LiB⁷⁺ at a bond length of 2.5, 3dσ state: a lower bound for an excited state, by cutting at its nodes

An electron moves around two fixed nuclei on the z axis: A, of charge 5, at z = −1.25, and B, of charge 3, at z = 1.25. The boron nucleus is A, not B. The electron's distances are a from A and b from B. In atomic units, without the constant Coulomb energy between A and B,
  H = −∇²/2 + V, with V = −5/a − 3/b.
Use the prolate spheroidal coordinates λ = 2(a + b)/5 and μ = 2(a − b)/5, and let p = λ² − μ², so that λ ≥ 1, −1 ≤ μ ≤ 1 and V = 8μ/(5p) − 32λ/(5p). The eigenfunctions with angular momentum 0 about the axis can be taken to be a function of λ times a function of μ. E is the energy of the one with no nodes in λ and two nodes in μ, named here by its united-atom limit. Numerically, E ≈ −4.66769 (computed). The task is to prove E ≥ −4.673 without a basis set.

On functions of λ and μ, 3.125p(H + 4.673) acts as the sum of
  L = −(λ² − 1)∂²/∂λ² − 2λ∂/∂λ + 14.603125λ² − 20λ and
  M = −(1 − μ²)∂²/∂μ² + 2μ∂/∂μ + 5μ − 14.603125μ².
Let F be L's eigenvalue with no nodes, and G be M's with two nodes. If −4.673 is replaced by a higher energy, F + G falls, because p > 0, and it vanishes at E. So the claim is that F + G ≥ 0. Numerically F ≈ 0.4449 and G ≈ −0.4278, so the two lower bounds can afford to lose 0.0171 between them.

To bound an eigenvalue with n nodes, cut the range at any n points. Vanishing there is n conditions, so by the min–max principle the eigenvalue is at least the lowest of the pieces' own lowest eigenvalues, for functions that vanish at the cuts. Nothing is lost if the cuts are at the true nodes. By Barta's inequality, a piece's lowest eigenvalue is at least the infimum of w = Lφ/φ, or Mφ/φ, for any smooth φ that is positive inside it. Take φ to be exp(−S) times a factor that vanishes at the cuts, with separate coefficients in S on each piece. Each round works on one variable, and first tries moving its cuts, if any are free to move. If there are none, or that wins back too little of the loss, it adds a term instead. The terms to try are drawn at random from a short list, with some constants sized from the computed mean of λ. They are judged by the total over the pieces, since moving the cuts can share out a gain. Optimized values are only computed. The losses come from the printed numbers, as does the final percentage, which is rounded up.

λ needs no cut.
On λ ≥ 1, with φ = exp(−αλ),
  w = −α²(λ² − 1) + (2α − 20)λ + 14.603125λ².
The best choice is α ≈ 2.94, for which inf w ≈ 0.280.

First cut μ at the nodes of the united atom's spherical harmonic, μ = −0.58 and 0.58. With only μ in S, some piece has no bound (computed), so include μ² too.
On −1 ≤ μ ≤ −0.58, with φ = (−0.58 − μ) exp(−αμ − βμ²),
  w = 2β(1 − μ²) + (5 − 2α)μ − (4β + 14.603125)μ² − 2α(1 − μ²)/(−0.58 − μ) − 2μ/(−0.58 − μ) − 4βμ(1 − μ²)/(−0.58 − μ) − (1 − μ²)(α + 2βμ)².
The best choice is α ≈ −0.821 and β ≈ −1.46, for which inf w ≈ −10.8.
On −0.58 ≤ μ ≤ 0.58, with φ = (0.58 + μ)(0.58 − μ) exp(−αμ − βμ²),
  w = 2β(1 − μ²) + (5 − 2α)μ − (4β + 14.603125)μ² − (6μ² − 2)/((0.58 + μ)(0.58 − μ)) − 4αμ(1 − μ²)/((0.58 + μ)(0.58 − μ)) − 8βμ²(1 − μ²)/((0.58 + μ)(0.58 − μ)) − (1 − μ²)(α + 2βμ)².
The best choice is α ≈ 0.340 and β ≈ −0.420, for which inf w ≈ 4.8.
On 0.58 ≤ μ ≤ 1, with φ = (μ − 0.58) exp(−αμ − βμ²),
  w = 2β(1 − μ²) + (5 − 2α)μ − (4β + 14.603125)μ² + 2α(1 − μ²)/(μ − 0.58) + 2μ/(μ − 0.58) + 4βμ(1 − μ²)/(μ − 0.58) − (1 − μ²)(α + 2βμ)².
The best choice is α ≈ 0.212 and β ≈ −0.936, for which inf w ≈ −1.6.

Round 1. The bounds lose 0.16 on F and 10 on G, so work on G. The lowest piece is −1 ≤ μ ≤ −0.58. A piece's level rises as it shrinks, so adjust the cuts numerically, towards equal bounds. Rounded, the new cuts are at μ = −0.843 and 0.63, and inf w on the pieces is −0.86, −0.83 and −0.84.

Round 2. The bounds lose 0.16 on F and 0.43 on G, so work on G. An attempt to move the cuts gains little. The piece whose bound is furthest below its own computed level is −0.843 ≤ μ ≤ 0.63, where the best S is about 0.919μ − 1.02μ², for which w is 4.71, −0.79, −0.09, 0.40 and 0.11 at μ = −0.8, −0.4, −0.1, 0.2 and 0.5. Try another term in S:
  term | inf w on each piece
  μ³ | −0.86, −0.31, −0.82
  1/(2 + μ) | −0.86, −0.44, −0.82
  ln(2 − μ) | −0.86, −0.37, −0.82
  ln(1 + μ²) | −0.86, −0.54, −0.82
  μ⁶ | −0.86, −0.75, −0.82
Keep μ³, which has the highest total, so that S = αμ + βμ² + γμ³.

Round 3. The bounds lose 0.16 on F and 0.43 on G, so work on G. The lowest piece is −1 ≤ μ ≤ −0.843. A piece's level rises as it shrinks, so adjust the cuts numerically, towards equal bounds. Rounded, the new cuts are at μ = −0.8466 and 0.6505, and inf w on the pieces is −0.4519, −0.4499 and −0.4502.

Round 4. The bounds lose 0.16 on F and 0.024 on G, so work on F. The best S is about 2.94λ, for which w is 0.42, 0.28, 0.95, 8.37 and 46.51 at λ = 1.03, 1.19, 1.52, 2.35 and 3.97. Try another term in S:
  term | inf w
  1/(1 + λ) | 0.4368
  1/(2 + λ) | 0.4431
  λ³ | not tried, as it would send w to −∞ for large λ
  ln(λ) | 0.4303
Keep 1/(2 + λ), so that S = αλ + β/(2 + λ).

Round 5. The bounds lose 0.0018 on F and 0.024 on G, so work on G. An attempt to move the cuts gains little. The piece whose bound is furthest below its own computed level is −0.8466 ≤ μ ≤ 0.6505, where the best S is about 1.06574μ − 1.0701μ² − 0.259μ³, for which w is −0.367, −0.450, −0.409, −0.439 and 0.088 at μ = −0.8, −0.4, −0.1, 0.2 and 0.5. Try another term in S:
  term | inf w on each piece
  ln(2 + μ) | −0.4518, −0.4397, −0.4498
  1/(2 + μ) | −0.4518, −0.4386, −0.4498
  μ⁶ | −0.4518, −0.4355, −0.4498
Keep μ⁶, which has the highest total, so that S = αμ + βμ² + γμ³ + δμ⁶.

Round 6. The bounds lose 0.0018 on F and 0.024 on G, so work on G. The lowest piece is −1 ≤ μ ≤ −0.8466. A piece's level rises as it shrinks, so adjust the cuts numerically, towards equal bounds. Rounded, the new cuts are at μ = −0.8467 and 0.651, and inf w on the pieces is −0.4403, −0.4390 and −0.4402.

The bounds are now about 0.4431 and −0.4403, whose sum is safely positive. So it is enough to prove F ≥ 0.442 and G ≥ −0.442. On each piece, try subsets of the terms, and keep the fewest that leave room for rounding. Round their coefficients one at a time, optimizing the rest again. With these rounded coefficients, each piece's inequality is one for a polynomial on an interval, and is proved by Bernstein subdivision:
  λ ≥ 1: φ = exp(−S) with S = 3.656λ + 6.6/(2 + λ) gives w ≥ 0.442
  −1 ≤ μ ≤ −0.8467: φ = (−0.8467 − μ) exp(−S) with S = 2.458μ − 0.39μ² − 0.06μ³ gives w ≥ −0.442
  −0.8467 ≤ μ ≤ 0.651: φ = (0.651 − μ)(0.8467 + μ) exp(−S) with S = 1.057μ − 1.094μ² − 0.29μ³ − 0.015μ⁶ gives w ≥ −0.442
  0.651 ≤ μ ≤ 1: φ = (μ − 0.651) exp(−S) with S = 0.3642μ − 1.34μ² + 0.2μ³ gives w ≥ −0.442
Hence F + G ≥ 0, and E ≥ −4.673, which is within 0.12% of the computed E.